Completing the square for LiH₈¹⁰⁺ as a centred square prism

Nucleus 1 (charge 3) is at (0,0,0); nuclei 2–5 (charge 1) are at height z = 0.6, 0.7 from the z axis, at azimuths 0°, 90°, 180° and 270°; nuclei 6–9 (charge 1) are at height z = −0.6, 0.7 from the z axis, at azimuths 0°, 90°, 180° and 270°. They are held fixed. An electron in ℝ³, at distances r₁, …, r₉ from them, has H = −½Δ − 3/r₁ − 1/r₂ − … − 1/r₉ in atomic units. We bound its ground energy E from below by an inequality that holds point by point.

Bounds are rounded outwards (lower ones down, upper ones up), and the proved floor on W also leaves a small margin. Gaps, and the percentages of them closed, come from the printed numbers.

For any real vector field F, ‖∇ψ + Fψ‖² ≥ 0 shows that E is at least the infimum of W = V + ½div F − ½|F|², V being H's potential. With unit vectors uᵢ pointing away from the nuclei, div uᵢ = 2/rᵢ. So F = 3u₁ + u₂ + u₃ + u₄ + u₅ + u₆ + u₇ + u₈ + u₉ cancels V exactly, but reaches |F| = 11 far away and proves only E ≥ −60.5.

The point group D₄h makes the sites within {2–9} equivalent. The distances are
site | to 1 | to 2–9
1 | – | 0.922 (×8)
2 | 0.922 | 0.990 (×2), 1.2, 1.4, 1.56 (×2), 1.84

Keep those cusps but let F = Σ fᵢuᵢ weaken with tᵢ = rᵢ/(rᵢ + 1). Then V + ½div F = Σ [(fᵢ − Zᵢ)/rᵢ + ½uᵢ·∇fᵢ], Zᵢ being the charges. Tuning the coefficients, and then searching among round ones nearby, gives
f₁ = 3 − 1.4t₁ + 5.1t₁² + 4.6t₁(t₂+t₃+t₄+t₅+t₆+t₇+t₈+t₉),
f₂ = 1 − 3.1t₂ − 6.7t₂² + 3.2t₂t₁ + 2.2t₂(t₃+t₅) − 2.8t₂t₄ + 1.1t₂t₆ − 1.6t₂(t₇+t₉) + 1.3t₂t₈,
and the others by symmetry. Far away every t is 1, so Σ fᵢ = 43.5 + 8×(−4.8) = 5.1 and W = −13.005. At some nearer points, in floating point, with W from the two rounded columns before it:
point | all tᵢ | all fᵢ | V + ½div F | ½F² | W
midway 1–2 | 0.32 0.32 0.46 0.52 0.46 0.49 0.54 0.58 0.54 | 8.74 −0.30 −1.27 −1.57 −1.27 −1.48 −1.80 −2.15 −1.80 | −9.040 | 3.757 | −12.797
midway 2–3 | 0.44 0.33 0.33 0.53 0.53 0.56 0.56 0.62 0.62 | 11.58 −0.32 −0.32 −1.49 −1.49 −1.79 −1.79 −2.22 −2.22 | −8.256 | 4.813 | −13.069
midway 2–6 | 0.41 0.38 0.54 0.60 0.54 0.38 0.54 0.60 0.54 | 11.06 −0.55 −1.68 −2.07 −1.68 −0.55 −1.68 −2.07 −1.68 | −7.935 | 5.069 | −13.004
midway 2–4 | 0.38 0.41 0.41 0.41 0.41 0.58 0.58 0.58 0.58 | 10.05 −0.84 −0.84 −0.84 −0.84 −2.02 −2.02 −2.02 −2.02 | −8.694 | 4.694 | −13.388
midway 2–7 | 0.33 0.44 0.44 0.56 0.56 0.44 0.44 0.56 0.56 | 9.16 −1.07 −1.07 −1.91 −1.91 −1.07 −1.07 −1.91 −1.91 | −8.446 | 4.960 | −13.406
At a nucleus W stays finite, but can depend on the direction of approach: −13.40 at 1 and −11.24 ± 1.88 at 2. The lowest value that a search finds is −13.417, at the distances 0.36, 0.79, 1.2, 1.2, 0.79, 0.79, 1.2, 1.2, 0.79 from the nuclei. Points prove nothing between them, so interval arithmetic covers space, up to symmetry, with about 400000 boxes, and proves W ≥ −13.43 in all of them and beyond. Hence E ≥ −13.43.

W is concave in the coefficients, so tuning them is a convex problem. The proved floors below come from unrounded coefficients, tuned with a penalty on their size and a margin far away to spare boxes; the last column is the optimum without those, on sample points and uncertified. If ten million boxes give no proof, the penalty is raised, and the table counts only the last try. Gaps are measured from the top of −13.110 ≤ E ≤ −13.094, which 18 Sturmian shells give in 6.3 s.
terms in fᵢ | coefficients | E ≥ | gap/(−E) | boxes | time | optimum
tᵢ | 2 | −15.3 | 17% | 2000 | 1.0 s | −15.1
up to tᵢ² | 4 | −14.7 | 12% | 20000 | 0.6 s | −14.6
up to tᵢ⁴ | 8 | −13.61 | 3.9% | 200000 | 1.8 s | −13.51
up to tᵢ², tᵢtⱼ | 11 | −13.28 | 1.4% | 4000000 | 65 s | −13.17
up to tᵢ³, tᵢtⱼ | 13 | −13.28 | 1.4% | 4000000 | 77 s | −13.17
up to tᵢ⁴, tᵢtⱼ, tᵢ²tⱼ, tᵢtⱼ² | 29 | −13.128 | 0.26% | 3000000 | 50 s | −13.109
Row 5's own tuning proved only −13.31, so it shows the floor of an earlier field in its family.

From the optimum −14.6, two more powers of tᵢ close 72% of the gap, and the products tᵢtⱼ instead close 95%. Leaving out one product and its symmetric partners lowers the optimum −13.17 to −13.28 for t₁t₂ (0.922 apart) and −13.19 for t₂t₄ (1.4 apart), but widens the fourth row's optimal gap by under a fifth for t₂t₃ (0.990 apart), t₂t₆ (1.2 apart), t₂t₇ (1.56 apart) or t₂t₈ (1.84 apart).